Ising triangle of three spins with a mode that reaches one spin

With Pauli matrices X, Y, Z, and no cut-off on the quanta, whose energy is the unit,
H = h + a†a + gV(a + a†), g = 1,
h = 0.5(Z₁ + Z₂ + Z₃) + 0.5(Z₁Z₂ + Z₁Z₃ + Z₂Z₃),
V = X₁.
Enclose the lowest energy E.

Bounds, which may include a small safety margin, are rounded outwards (lower ones down, upper ones up). Gaps come from the printed numbers.

h has the lowest level −1.000. With |A|² = A†A, dropping |a + gV|² leaves h − V² ≥ −2.000, where
V² = 1.
The bound ignores the commutators
C = [h, V] = iY₁ + i(Y₁Z₂ + Y₁Z₃),
D = [V, C] = −2Z₁ − 2(Z₁Z₂ + Z₁Z₃),
C†C = 3 + 2(Z₂ + Z₃) + 2Z₂Z₃.

Eigenstates have ⟨[H, Va]⟩ = ⟨(C − V)a − gV²⟩ = 0. Adding cg times this and its adjoint turns the square into |a + g(1 − c)V − gcC|², and leaves h − g²[(1 + c²)V² − c(1 − c)D + c²C†C]. Its lowest level, a lower bound on E for any c, is at least −1.791 at c = 0.15, −1.761 at 0.2, −1.751 at 0.25, −1.761 at 0.3 and −1.841 at 0.4 (near the best of eleven values tried, 10 ms in all). For c = 0.25 the operator is
h − 1.0625V² + 0.1875D − 0.0625C†C = −1.25 + 0.125Z₁ + 0.375(Z₂ + Z₃) + 0.125(Z₁Z₂ + Z₁Z₃) + 0.375Z₂Z₃.

The adiabatic bound works with the coordinate q = (a + a†)/2 instead. The zero-point energy of an oscillator of frequency κ gives a†a ≥ (1 − κ²)q² − (1 − κ)/2, and what is left can be minimized at each q. The lowest level of h + 2qV is concave in q, so it lies above its chords, and its slope is at most 2 in size. At q = 0, ±0.2, …, ±1.2 it is at least −1.001, −1.141, −1.444, −1.801, −2.177, −2.562, −2.952. With κ = 0.25 the worst piece is −0.612 − 1.95q + 0.9375q² − 0.375, at q ≈ 1.040, so E ≥ −2.001. A finer and wider grid gives −2.001 at κ = 0.25, and a coherent state at q = 0.95 gives E ≤ −1.562.

Ritz gives −1.414 with 1 quantum, −1.561 with 2, −1.6414 with 4 and −1.6479419 with 8. From below, E ≥ x if every 8×8 pivot Fₙ = h + n − x − (n + 1)g²VFₙ₊₁⁻¹V is positive, where a completed square shows Fₙ ≥ n/2 for large n. With that and Ritz at 19 quanta, E is in [−1.6479458, −1.6479457] (50 ms). Relative to the shift from h's level (≈ 0.648) the gaps are 54% (square), 16% (commutator) and 54% (adiabatic).

uncertified means | h | D | C†C
lowest level at c = 0 | −1.00 | 2.00 | 1.00
at c = 0.25 | −1.00 | 2.00 | 1.00
Ritz state, with ⟨a†a⟩ ≈ 0.68 | −0.73 | 0.90 | 1.00

As g varies, with the lower bounds on the left:
g | square | commutator (c) | adiabatic (κ) | E | coherent state
0.25 | −1.063 | −1.047 (0.25) | −1.063 (0.88) | [−1.032, −1.031] | −0.999
0.5 | −1.250 | −1.188 (0.25) | −1.251 (0.6) | [−1.134, −1.133] | −0.999
0.75 | −1.563 | −1.422 (0.25) | −1.564 (0.4) | [−1.326, −1.325] | −1.173
1 | −2.000 | −1.751 (0.25) | −2.001 (0.25) | [−1.648, −1.647] | −1.562
1.5 | −3.250 | −2.891 (0.1) | −3.251 (0.1) | [−2.788, −2.787] | −2.777
2 | −5.000 | −4.641 (0.05) | −5.001 (0.05) | [−4.517, −4.516] | −4.515